Certified correlations of the spin-1 Heisenberg comb

Each cell n ∈ ℤ has spins aₙ and bₙ of length 1 (ħ = 1), and

H = Σₙ [aₙ·aₙ₊₁ + 2 aₙ·bₙ].

Bound the mean of O = aₙ·bₙ, averaged over n, in every ground state, and then other correlations.

Bounds are rounded outwards (lower ones down, upper ones up). Widths come from the printed bounds.

The spectrum of O runs from −2 to 1. A matrix-product state of bond dimension χ = 48 has energy at most U = −4.3458 per cell. A ground state of H is a trial state for H + tΣₙO, so if that operator's energy is at least L(t), then t⟨O⟩ ≥ L(t) − U.

For t = 2, that operator is the sum of the translates of

K = 0.5 a₁·a₂ + 0.5 a₂·a₃ + 0.5 a₁·b₁ + 3.5 a₂·b₂.

The lowest sectors of K begin at −7.596 for total spin 0, −8.2022 for 1 and −7.743 for 2. So ⟨O⟩ ≥ (−8.203 + 4.3458)/2 ≥ −1.929.

For t = −1, take

K = 0.5 a₁·a₂ + 0.5 a₂·a₃ + 0.1 a₁·b₁ + 0.9 a₂·b₂.

The lowest sectors of K begin at −2.732 for total spin 1, −2.645 for 2 and −2.493 for 3. So ⟨O⟩ ≤ (−2.732 + 4.3458)/(−1) ≤ −1.613.

Averaged over translations, any state's density matrix on the consecutive sites a₁, b₁, a₂, b₂, a₃, b₃, a₄ (written a₁…a₄) has equal marginals on its first and last five spins. Minimizing the energy over all such matrices, at round values of t picked with hindsight from the optimization below, gives:

t | L(t) | ⟨O⟩
−1 | −2.670 | ≤ −1.675
−0.5 | −3.492 | ≤ −1.707
−0.2 | −4.0151 | ≤ −1.653
0.5 | −5.298 | ≥ −1.905
1 | −6.245 | ≥ −1.900
2 | −8.180 | ≥ −1.918

With t optimized for each side, and shown rounded, the interval closes as follows. Each row rests on separate certificates, which are not printed. Widths are fractions of the operator's spectral range.

best cluster tried of each length, by L(0) | L(0) | best t (lower, upper) | ⟨O⟩ | width | time
a₁b₁a₂ | −4.646 | 5.0, −1.26 | −1.971 to −1.364 | 20% | 0.2 s
a₁…b₂ | −4.646 | 5.0, −1.258 | −1.971 to −1.364 | 20% | 0.5 s
a₁…a₃ | −4.424 | 1.5, −0.8075 | −1.926 to −1.622 | 10% | 0.2 s
b₁…a₄ | −4.393 | 1.09, −0.6515 | −1.913 to −1.676 | 7.9% | 0.3 s
a₁…a₄ | −4.375 | 0.766, −0.51 | −1.897 to −1.709 | 6.3% | 1 s

Without any U, a₁…a₄ allows −2 to 1; with U = −2.99999 (χ = 1), −2 to −0.776; with U = −3.97 (χ = 2), −2 to −1.349; with U = −4.329 (χ = 4), −1.916 to −1.680.

The same method bounds other means. The last two columns, from the density matrix that gives L(0) and from the trial state, are uncertified.

operator | spectral range | proved on a₁…a₄ | width | at L(0) | trial state
aₙ·aₙ₊₁ | 3 | −0.927 to −0.552 | 13% | −0.750 | −0.672
aₙ·bₙ | 3 | −1.897 to −1.709 | 6.3% | −1.812 | −1.837
(aₙ·bₙ)² | 3 | 3.172 to 3.697 | 18% | 3.456 | 3.526
bₙ·aₙ₊₁ | 3 | 0.502 to 0.796 | 9.8% | 0.662 | 0.595
(bₙ·aₙ₊₁)² | 3 | 1.016 to 1.134 | 3.9% | 1.062 | 1.083
bₙ·bₙ₊₁ | 3 | −0.927 to −0.552 | 13% | −0.749 | −0.670
bₙ·aₙ₊₂ | 3 | −0.752 to −0.217 | 18% | −0.505 | −0.289
aₙ·aₙ₊₂ | 3 | 0.217 to 0.698 | 16% | 0.492 | 0.281
bₙ·bₙ₊₂ | 3 | 0.213 to 0.698 | 16% | 0.491 | 0.289

These averages over n have consequences. The spins aₙ and bₙ are entangled for at least some n, as −1.709 < −1, the limit for separable states.